Bounds on BeH₄⁶⁺ (line, R = 1.5 bohr) carried over from other molecules

Two electrons move in the continuum around fixed nuclei: H(1), Be, H(2), H(3) and H(4) lie on a line in that order, with spacing R, where R = 1.5. In atomic units Ĥ = h₁ + h₂ + 1/r₁₂, with h = −∇²/2 − 1/r_H(1) − 4/r_Be − 1/r_H(2) − 1/r_H(3) − 1/r_H(4). Energies omit the nuclear repulsion, 2·1/1.5 + 2·4/1.5 + 2·1/3 + 4/3 + 1/4.5 + 4/4.5 + 1/6 ≈ 9.944. The point group is C∞v, of whose rotations about the z axis only multiples of 45° are used to sort the states. How well do certified results for other charges and sizes bound the energy E of its lowest singlet and triplet, with no new integral?

Bounds are rounded outwards (lower ones down, upper ones up), with L/κ and its weighted sum rounded down and the cost of missing charge up. Percentages come from the printed numbers.

Let another molecule have the certified lower bound L, and fit on some of these centres when enlarged κ times. Scaling gives κT − ΣZ/r + 1/r₁₂ ≥ L/κ with its charges Z, where T is the kinetic energy. From a library of solved molecules of comparable charge and size, a linear program picks some, with weights w that use no more repulsion than Ĥ has (Σw ≤ 1), and leave a share t = 1 − Σwκ ≥ 0 of T. If charges totalling z are missing once w is rounded down, they and tT are bounded like a hydrogenic atom, which costs z²/t for singlets and 5z²/(8t) for triplets. Then E is at least Σ wL/κ less that cost. Each row names a molecule, its charges and the centres that it is put on, and κ is the first two centres' distance here over that in the molecule (rounded up if irrational). The linear program is run with molecules of up to two, four and then five centres, and a run is left out if it closes under a tenth of the remaining gap to the direct upper bound below.

singlets of diatomics | L | κ | Z at H(1) | Z at Be | Z at H(2) | Z at H(3) | Z at H(4) | L/κ | w
LiHe³⁺ (3, 2) on Be, H(2) | −8.620 | 1.5/3 = 0.5 | 0 | 3 | 2 | 0 | 0 | −17.240 | 0.333
BeLi⁵⁺ (4, 3) on Be, H(1) | −16.063 | 1.5/2.5 = 0.6 | 3 | 4 | 0 | 0 | 0 | −26.772 | 0.106
BeLi⁵⁺ (4, 3) on Be, H(2) | −16.063 | 1.5/2.5 = 0.6 | 0 | 4 | 3 | 0 | 0 | −26.772 | 0.111
B₂⁸⁺ (5, 5) on Be, H(3) | −29.508 | 3/2 = 1.5 | 0 | 5 | 0 | 5 | 0 | −19.672 | 0.144
B₂⁸⁺ (5, 5) on Be, H(4) | −29.508 | 4.5/2 = 2.25 | 0 | 5 | 0 | 0 | 5 | −13.115 | 0.144
C₂¹⁰⁺ (6, 6) on H(1), Be | −43.354 | 1.5/1.5 = 1 | 6 | 6 | 0 | 0 | 0 | −43.354 | 0.113
C₂¹⁰⁺ (6, 6) on H(3), H(4) | −43.354 | 1.5/1.5 = 1 | 0 | 0 | 0 | 6 | 6 | −43.354 | 0.045
weighted sum |  | 0.9947 | 0.996 | 3.985 | 0.999 | 0.99 | 0.99 | −23.1218 | 0.996

With z = 0.004 + 0.015 + 0.001 + 0.01 + 0.01 and t = 0.0053, E ≥ −23.1218 − 0.3019 = −23.4237.

singlets of up to four centres | L | κ | Z at H(1) | Z at Be | Z at H(2) | Z at H(3) | Z at H(4) | L/κ | w
LiHeH⁴⁺ (2, 3, 1) on H(1), Be, H(2) | −10.305 | 1.5/2 = 0.75 | 2 | 3 | 1 | 0 | 0 | −13.740 | 0.125
BeHe₂⁶⁺ (2, 4, 2) on H(1), Be, H(2) | −19.003 | 1.5/1.5 = 1 | 2 | 4 | 2 | 0 | 0 | −19.003 | 0.25
CH₃⁷⁺ (1, 6, 1, 1) on H(1), Be, H(3), H(4) | −36.076 | 1.5/1 = 1.5 | 1 | 6 | 0 | 1 | 1 | −24.051 | 0.25
LiHe₂H⁶⁺ (3, 1, 2, 2) on Be, H(2), H(3), H(4) | −9.972 | 1.5/2 = 0.75 | 0 | 3 | 1 | 2 | 2 | −13.296 | 0.375
weighted sum |  | 1 | 1 | 4 | 1 | 1 | 1 | −17.4670 | 1

No charge is missing, so E ≥ −17.4670. From above, the library's best singlet trial function for this shape, that of LiH₄⁵⁺ (1, 3, 1, 1, 1) on H(1), Be, H(2), H(3), H(4), with κ = 1, has T ≤ 7.247, 1/r₁₂ ≤ 1.558 and Σ1/r ≥ 1.330 at H(1), 5.351 at Be, 1.372 at H(2), 0.674 at H(3) and 0.447 at H(4), so E ≤ 7.247 + (1.558 − 1.330 − 4·5.351 − 1.372 − 0.674 − 0.447) ≤ −16.422.

triplets of diatomics | L | κ | Z at H(1) | Z at Be | Z at H(2) | Z at H(3) | Z at H(4) | L/κ | w
LiHe³⁺ (3, 2) on Be, H(2) | −7.841 | 1.5/3 = 0.5 | 0 | 3 | 2 | 0 | 0 | −15.682 | 0.28
LiHe³⁺ (3, 2) on H(4), H(3) | −7.841 | 1.5/3 = 0.5 | 0 | 0 | 0 | 2 | 3 | −15.682 | 0.005
BLi⁶⁺ (5, 3) on Be, H(3) | −19.815 | 3/2.5 = 1.2 | 0 | 5 | 0 | 3 | 0 | −16.513 | 0.281
BLi⁶⁺ (5, 3) on H(4), H(2) | −19.815 | 3/2.5 = 1.2 | 0 | 0 | 3 | 0 | 5 | −16.513 | 0.146
NBe⁹⁺ (7, 4) on Be, H(1) | −40.643 | 1.5/1.25 = 1.2 | 4 | 7 | 0 | 0 | 0 | −33.870 | 0.25
NBe⁹⁺ (7, 4) on H(4), H(3) | −40.643 | 1.5/1.25 = 1.2 | 0 | 0 | 0 | 4 | 7 | −33.870 | 0.035
weighted sum |  | 0.9969 | 1 | 3.995 | 0.998 | 0.993 | 0.99 | −21.1734 | 0.997

With z = 0.005 + 0.002 + 0.007 + 0.01 and t = 0.0031, E ≥ −21.1734 − 0.1162 = −21.2896.

triplets of up to four centres | L | κ | Z at H(1) | Z at Be | Z at H(2) | Z at H(3) | Z at H(4) | L/κ | w
BHeH⁶⁺ (5, 1, 2) on Be, H(2), H(4) | −18.690 | 1.5/1 = 1.5 | 0 | 5 | 1 | 0 | 2 | −12.460 | 3/41
BeHe₂⁶⁺ (2, 4, 2) on H(1), Be, H(2) | −15.470 | 1.5/1.5 = 1 | 2 | 4 | 2 | 0 | 0 | −15.470 | 5/41
BH₃⁶⁺ (1, 5, 1, 1) on H(1), Be, H(3), H(4) | −17.891 | 1.5/1.25 = 1.2 | 1 | 5 | 0 | 1 | 1 | −14.910 | 15/41
LiHe₂H⁶⁺ (2, 3, 1, 2) on H(1), Be, H(2), H(3) | −10.100 | 1.5/2 = 0.75 | 2 | 3 | 1 | 2 | 0 | −13.467 | 8/41
LiHe₂H⁶⁺ (3, 2, 1, 2) on Be, H(2), H(3), H(4) | −10.073 | 1.5/2 = 0.75 | 0 | 3 | 2 | 1 | 2 | −13.431 | 10/41
weighted sum |  | 1 | 1 | 4 | 1 | 1 | 1 | −14.1568 | 1

No charge is missing, so E ≥ −14.1568. From above, the library's best triplet trial function for this shape, that of LiH₄⁵⁺ (1, 3, 1, 1, 1) on H(1), Be, H(2), H(3), H(4), with κ = 1, has T ≤ 5.583, 1/r₁₂ ≤ 0.538 and Σ1/r ≥ 1.009 at H(1), 3.574 at Be, 1.881 at H(2), 1.180 at H(3) and 0.630 at H(4), so E ≤ 5.583 + (0.538 − 1.009 − 4·3.574 − 1.881 − 1.180 − 0.630) ≤ −12.875.

Solving this system directly shows the losses. In brackets is each bound's distance from the direct upper bound, relative to the ionization energy (the ion's ground energy, from a separate trial function, less this level's upper bound: −9.890 + 17.437 = 7.547 for ¹Σ⁺, −9.890 + 13.464 = 3.574 for ³Σ⁺):

spin | direct enclosure | direct, without electron repulsion | carried lower bounds | carried upper bound
singlet | [−17.4371231, −17.4370938] | −19.792 (31%) | −23.4237 (79%), −17.4670 (0.40%) | −16.422 (13%)
triplet | [−13.465158, −13.464312] | −14.230 (21%) | −21.2896 (219%), −14.1568 (19%) | −12.875 (16%)

The carried bounds alone put the triplet at least 2.2652 above the singlet.